Coupled SiH₃ and SiD₃ tops in disilylmethane

In disilylmethane (SMILES [SiH3]C[SiH3]), top 1 is a SiH₃ on C and top 2 a SiD₃ on C. Let φᵢ be top i's angle from the potential's minimum, right-handed about the bond that points out to it. With pᵢ = −i∂/∂φᵢ, yᵢ = 1 − cos 3φᵢ and sᵢ = sin 3φᵢ, the model on the torus is, in cm⁻¹,

H = 3.48p₁² + 2.08p₂² − 1.19p₁p₂ + 211y₁ + 211y₂ + 89y₁y₂ − 90s₁s₂.

The potential was fitted to MP2/def2-TZVP energies of relaxed structures (rms error 4 cm⁻¹), and the kinetic terms come from the moments of inertia; the rounded numbers define H. Each pᵢ is conserved modulo 3. Let E(σ₁,σ₂) be the lowest level with pᵢ ≡ σᵢ, and bound E(0,0), E(1,0), E(0,1), E(1,1) and E(1,−1) well enough to order them. All claims are about this model, not about experiment.

Bounds, including derived ones and the separated tops' levels, are rounded outwards (lower ones down, upper ones up), unless marked ≈. The percentage comes from the printed numbers.

First separate the tops, using −1.19p₁p₂ ≥ −0.595(p₁² + p₂²), 89y₁y₂ ≥ 0 and −90s₁s₂ ≥ −45(s₁² + s₂²). Then H ≥ h₁ + h₂, with h₁ = 2.885p₁² + 211y₁ − 45s₁² and h₂ = 1.485p₂² + 211y₂ − 45s₂². Plane waves with a bounded tail give their two lowest levels from below: h₁ has 40.836 and 123.721 for σ = 0, and 40.836 and 123.715 for σ = ±1; h₂ has 29.146 and 88.354 for σ = 0, and 29.146 and 88.354 for σ = ±1. The sum of the two tops' lowest levels bounds a sector's lowest level. The smaller sum with one top excited, β, bounds its next level.

In every sector the separable bound is 69.982, and β = 129.19.

Against the upper bound E(0,0) ≤ 99.6692175 found below, this is 29.7 too low (30% of E(0,0), in 400 ms), whereas the product state closest to the last Ritz vector below gives E(0,0) ≤ 99.96, 0.29 higher. Switching on one coupling at a time (uncertified), −1.19p₁p₂ moves the level by −0.58 and leaves a slack of 11; 89y₁y₂ moves the level by 1.2 and leaves a slack of 1.2; −90s₁s₂ moves the level by −1.7 and leaves a slack of 17.

In waves with pᵢ = σᵢ + 3kᵢ, the diagonal is the kinetic energy plus 511, and the elements for a step in (p₁, p₂) are −150 for ±(3, 0), −150 for ±(0, 3), 44.75 for ±(3, 3) and −0.25 for ±(3, −3). Keep |kᵢ| ≤ M. The Ritz vector's mean and variance, evaluated exactly, go into Temple's inequality with β. In the table it first beats the separable bound at M = 3, where it is 100.127 − 225.23/(129.19 − 100.127) ≈ 92.38 for E(0,0). Differences between sectors are taken before the levels' bounds are rounded.

M | E(0,0) | E(1,0) − E(0,0) | E(0,1) − E(0,0) | E(1,1) − E(1,−1) | time
1 | no bound | no bound | no bound | no bound | 6 ms
2 | [10, 107] | [−106, 97] | [−104, 97] | [−113, 117] | 20 ms
3 | [92.3, 100.2] | [−9, 8] | [−10, 8] | [−11, 11] | 30 ms
4 | [99.28, 99.69] | [−0.46, 0.41] | [−0.58, 0.42] | [−0.7, 0.7] | 50 ms
5 | [99.658, 99.670] | [−0.013, 0.012] | [−0.021, 0.012] | [−0.022, 0.022] | 70 ms
6 | [99.66903, 99.66923] | [0.00014, 0.00054] | [−0.00040, 0.00021] | [−0.00042, 0.00042] | 100 ms
7 | [99.6692154, 99.6692175] | [0.0003408, 0.0003449] | [−1.5×10⁻⁶, 5.5×10⁻⁶] | [−5.0×10⁻⁶, 5.0×10⁻⁶] | 100 ms
8 | [99.6692174, 99.6692175] | [0.00034284, 0.00034288] | [3.387×10⁻⁶, 3.440×10⁻⁶] | [−3.9×10⁻⁸, 3.9×10⁻⁸] | 200 ms
9 | [99.6692174, 99.6692175] | [0.00034286, 0.00034287] | [3.4254×10⁻⁶, 3.4258×10⁻⁶] | [−3.1×10⁻¹⁰, 1.1×10⁻¹⁰] | 200 ms
10 | [99.6692174, 99.6692175] | [0.00034286, 0.00034287] | [3.4256×10⁻⁶, 3.4257×10⁻⁶] | [−1.018×10⁻¹⁰, −1.000×10⁻¹⁰] | 300 ms
11 | [99.6692174, 99.6692175] | [0.00034286, 0.00034287] | [3.4256×10⁻⁶, 3.4257×10⁻⁶] | [−1.0088×10⁻¹⁰, −1.0086×10⁻¹⁰] | 400 ms

The sign of E(1,0) − E(0,0) is fixed at M = 6, the sign of E(0,1) − E(0,0) is fixed at M = 8 and the sign of E(1,1) − E(1,−1) is fixed at M = 10. The last row's bounds also put E(1,0) − E(0,1) in [0.00033943, 0.00033944] and E(1,1) − E(1,0) in [3.4255×10⁻⁶, 3.4256×10⁻⁶], so the order in disilylmethane is E(0,0) < E(0,1) < E(1,0) < E(1,1) < E(1,−1). The splitting E(1,0) − E(0,0) is 10.278 to 10.279 MHz. For independent tops the splittings would add; here the mean of E(1,±1) departs from that by an amount in [−3.39×10⁻¹¹, −3.38×10⁻¹¹]. Alone, and uncertified, −1.19p₁p₂ would make E(1,1) − E(1,−1) equal to −4.0×10⁻¹⁰, and −90s₁s₂ to 1.5×10⁻¹¹.

Gaps and ratios use the printed bounds unless stated. Intermediate decimals and uncertified values are each rounded from full precision. The conclusions use the row M = 11.